A strict-correlation bound on the ground state of three electrons hopping on 7 sites of a square lattice

A finite lattice model has three spin-polarized electrons, at most one per site. The sites are A (0,0), B (1,0), C (2,0), D (3,0), E (0,1), F (1,1), G (2,1):

  A B C D
  E F G

The softened Coulomb pair energy 180/(r + 1) is rounded to w = 90, 75, 60, 56, 45, 43 at squared distances r² = 1, 2, 4, 5, 9, 10. A trap 18r² around B gives the rounded site energies v = A 18, B 0, C 18, D 72, E 36, F 18, G 36. With n_i counting the particles on site i, the Hamiltonian is Ĥ = T + Σ v_i n_i + W, where W is the total repulsion and T hops with amplitude −t = −20 along the bonds AB, AE, BC, BF, CD, CG, EF, FG. E₀ is its lowest eigenvalue.

Bounds are rounded outwards (lower ones down, upper ones up). Gaps come from the printed numbers.

The pair energies are
   B  C  D  E  F  G
A 90 60 45 90 75 56
B    90 60 75 90 75
C       90 56 75 90
D          43 56 75
E             90 60
F                90

Upper bounds. Without hopping, the best configuration (list of occupied sites) is ACF, with repulsion 60 + 75 + 75 = 210 and site energy 54, so E₀ ≤ 264. A trial vector from diagonalizing 35 states gives E₀ ≤ 201.53, with ⟨n⟩ = A 0.73, B 0.27, C 0.65, D 0.17, E 0.27, F 0.62, G 0.29. Gaps are relative to the 62.47 that hopping gains.

Lower bounds. For any potential u, Ĥ = (T + Σ (v_i + u_i) n_i) + (W − Σ u_i n_i). The first part describes free fermions, and is at least the sum of its lowest filled levels, which are rounded down here. The second is classical, and is at least its minimum over the 35 configurations.
1. Take u = 0. The filled levels sum to −34.11 + 2.79 + 10.00 = −21.32. The classical minimum is 176, at ADF (tied with ADG). So E₀ ≥ 154.68 (gap 75%).
2. Take u = −v, which leaves bare hopping. The filled levels sum to −49.48 − 25.05 − 11.19 = −85.72. The classical minimum is 210 + 54 = 264, at ACF. So E₀ ≥ 178.28 (gap 37%).
3. Take the mean field of the trial occupations, Σ_{j≠i} w_ij ⟨n_j⟩, rounded and shifted: u = (0, 74, 13, 18, 45, 30, 46). The filled levels sum to −0.61 + 16.06 + 36.36 = 51.81. The classical minimum is 178 − 137 = 41, at BDE. So E₀ ≥ 92.81 (gap 174%).
4. Maximize over u, which is Kohn–Sham theory with the strictly correlated functional, and round: u = (31, 50, 34, 0, 20, 37, 32). The filled levels sum to 4.59 + 31.36 + 45.44 = 81.39. The classical minimum is 221 − 113 = 108, at ABG (tied with ACF, ADF, BDE and BEG). So E₀ ≥ 189.39 (gap 19%).

Before u is rounded, mixtures of the free ground states and of the classical minima share one density, A 0.63, B 0.39, C 0.57, D 0.13, E 0.37, F 0.61, G 0.30 (uncertified). The determinant of the filled levels is itself a trial state, with energy at most 205.1. The gap of 12.14 has two sources: the trial vector lies 2.69 above step 4's sum of levels and 9.45 above its classical minimum. Eight of the vector's likeliest configurations are
configuration | repulsion W | Σu | W − Σu above its minimum | probability
ACF | 60 + 75 + 75 = 210 | 102 | 0 | 0.314
ACG | 60 + 56 + 90 = 206 | 97 | 1 | 0.088
ADF | 45 + 75 + 56 = 176 | 68 | 0 | 0.079
ACE | 60 + 90 + 56 = 206 | 85 | 13 | 0.074
BCF | 90 + 90 + 75 = 255 | 121 | 26 | 0.058
ABF | 90 + 75 + 90 = 255 | 118 | 29 | 0.039
BEG | 75 + 75 + 60 = 210 | 102 | 0 | 0.037
CEF | 56 + 75 + 90 = 221 | 91 | 22 | 0.034

Changing the hopping, with u optimized anew and each gap relative to that hopping's gain:
t | E₀ ≥, with u = 0 | E₀ ≥, best u | E₀ ≤ | gap
2 | 210.8 | 260.22 | 262.42 | 139%
5 | 205.5 | 249.79 | 255.85 | 74%
20 | 154.6 | 189.39 | 201.53 | 19%
50 | 33.1 | 63.91 | 76.84 | 6.9%
200 | −603.2 | −575.08 | −563.24 | 1.4%